18 bosons on Haldane's sphere at 2l = 10 with V₀ repulsion

N = 18 bosons share the 11 orbitals of one Landau level on a sphere, a finite shell with l = 5. That is the value 2l = (2/3) N − 2 of the Read–Rezayi ν = 3/2 state. With n_m the number of pairs of angular momentum 2l − m (m even), and Haldane's pseudopotentials V_m as coefficients,
H = n₀.
Bound the ground-state energy E.

Bounds are rounded outwards (lower ones down, upper ones up), and the certificate's constant down. Gaps come from the printed numbers, and the shares of the excess are rounded to sum to 100%.

The 6 numbers n_m ≥ 0 sum to 153. Spread evenly over the pair states they give 48.68, the mean energy of all 1.3×10⁷ states. The occupations 30009000060 of the L_z orbitals give E ≤ 28.77. An unrestricted condensate (60 ms) gives E ≤ 31.49. The best vector in 246,448 occupation states (17 s) gives E ≤ 22.58. Gaps to the best upper bound are given as shares of the 26.10 gained below that mean.

Minimizing ⟨H⟩ over mean n_m, under conditions that every state obeys, bounds E from below. The rank-k density multipole has the square G_k = 18 + 2 Σ R_k(m) n_m ≥ 0, where the 6j symbol in R_k(m) = 11(−1)^m{5 5 10−m; 5 5 k} makes it a polynomial in x = (10 − m)(11 − m)/60 − 1: R₁ = x, R₂ = (60 x² + x − 20)/39.
The G_k with k ≤ 1 leave the bound at the trivial 0.
With G₁ and G₂ alone, the minimum 6.45 has n₀ ≈ 6.459, n₂ ≈ 110.13 and n₁₀ = 801/22, where R₂ ≈ 0.577, −0.446, 1.000 and G₁ = G₂ = 0. Dually, with rounded multipliers, every V_m ≥ 0.1148 + 0.6746 R₁ + 0.5598 R₂, and Σ R_k n_m ≥ −9, so E ≥ 153·0.1148 − 9·1.2344 ≥ 6.45.
With G₁, …, G₃ alone, the minimum 19.40 has n₀ ≈ 19.40, n₂ ≈ 76.10, n₆ ≈ 48.66 and n₈ ≈ 8.83, where R₃ ≈ 0.330, −0.338, 0.295, −0.451 and G₁ = G₂ = G₃ = 0. Dually, again with rounded multipliers, every V_m ≥ 0.2003 + 0.5168 R₁ + 0.5132 R₂ + 0.2211 R₃, so E ≥ 153·0.2003 − 9·1.2511 ≥ 19.38.
Each row gives the bound, and the multipole that its minimum violates most, both from unrounded n_m.
conditions | E ≥ | gap | worst multipole | time
G_k, k ≤ 1 | 0.00 | 87% | G₂ = −108 | <1 ms
G_k, k ≤ 2 | 6.45 | 62% | G₃ = −125 | <1 ms
G_k, k ≤ 3 | 19.40 | 12% | all ≥ 0 | <1 ms

A rounded certificate for the full linear program subtracts
0.258 G₁ + 0.257 G₂ + 0.111 G₃
from H, leaving the constant −11.26800 and pair energies ≥ 0.19946. So E ≥ 153·0.19946 − 11.26800 ≥ 19.24. The best trial state's excess of 3.34 over that sits, by unrounded values, in n₄ (40%), G₃ (34%), G₂ (21%) and n₂ (4%), with the other 1% in smaller terms. The unrounded certificate, which isn't printed, proves the stronger 19.40.

In all, 19.40 ≤ E ≤ 22.58, with the lower bound from the unrounded certificate.

The mean n_m at each optimum, and the structure factor from all the unrounded n_m (uncertified):
m | x | spread evenly | linear program | best trial
0 | 0.83 | 48.68 | 19.40 | 22.57
2 | 0.20 | 39.41 | 76.10 | 63.82
4 | −0.30 | 30.14 | 0 | 19.70
6 | −0.67 | 20.86 | 48.66 | 32.85
8 | −0.90 | 11.59 | 8.83 | 12.97
10 | −1.00 | 2.32 | 0 | 1.09
G_k/18 for k = 1, …, 10, linear program: 0, 0, 0, 0.31, 6.23, 4.44, 0.68, 1.80, 3.68, 2.40.
Best trial: 0.00, 0.15, 0.56, 1.49, 4.33, 3.43, 2.09, 2.14, 3.06, 2.56.

Adding ⟨H⟩ ≤ 22.58 and extremizing each quantity proves that every ground state has 56.66 ≤ ⟨n₂⟩ ≤ 77.44, 11.19 ≤ ⟨G₅⟩ ≤ 112.08 and G₁ ≤ 12.3. As L(L + 1) = 30 G₁, its angular momentum is L ≤ 18, out of a possible 90.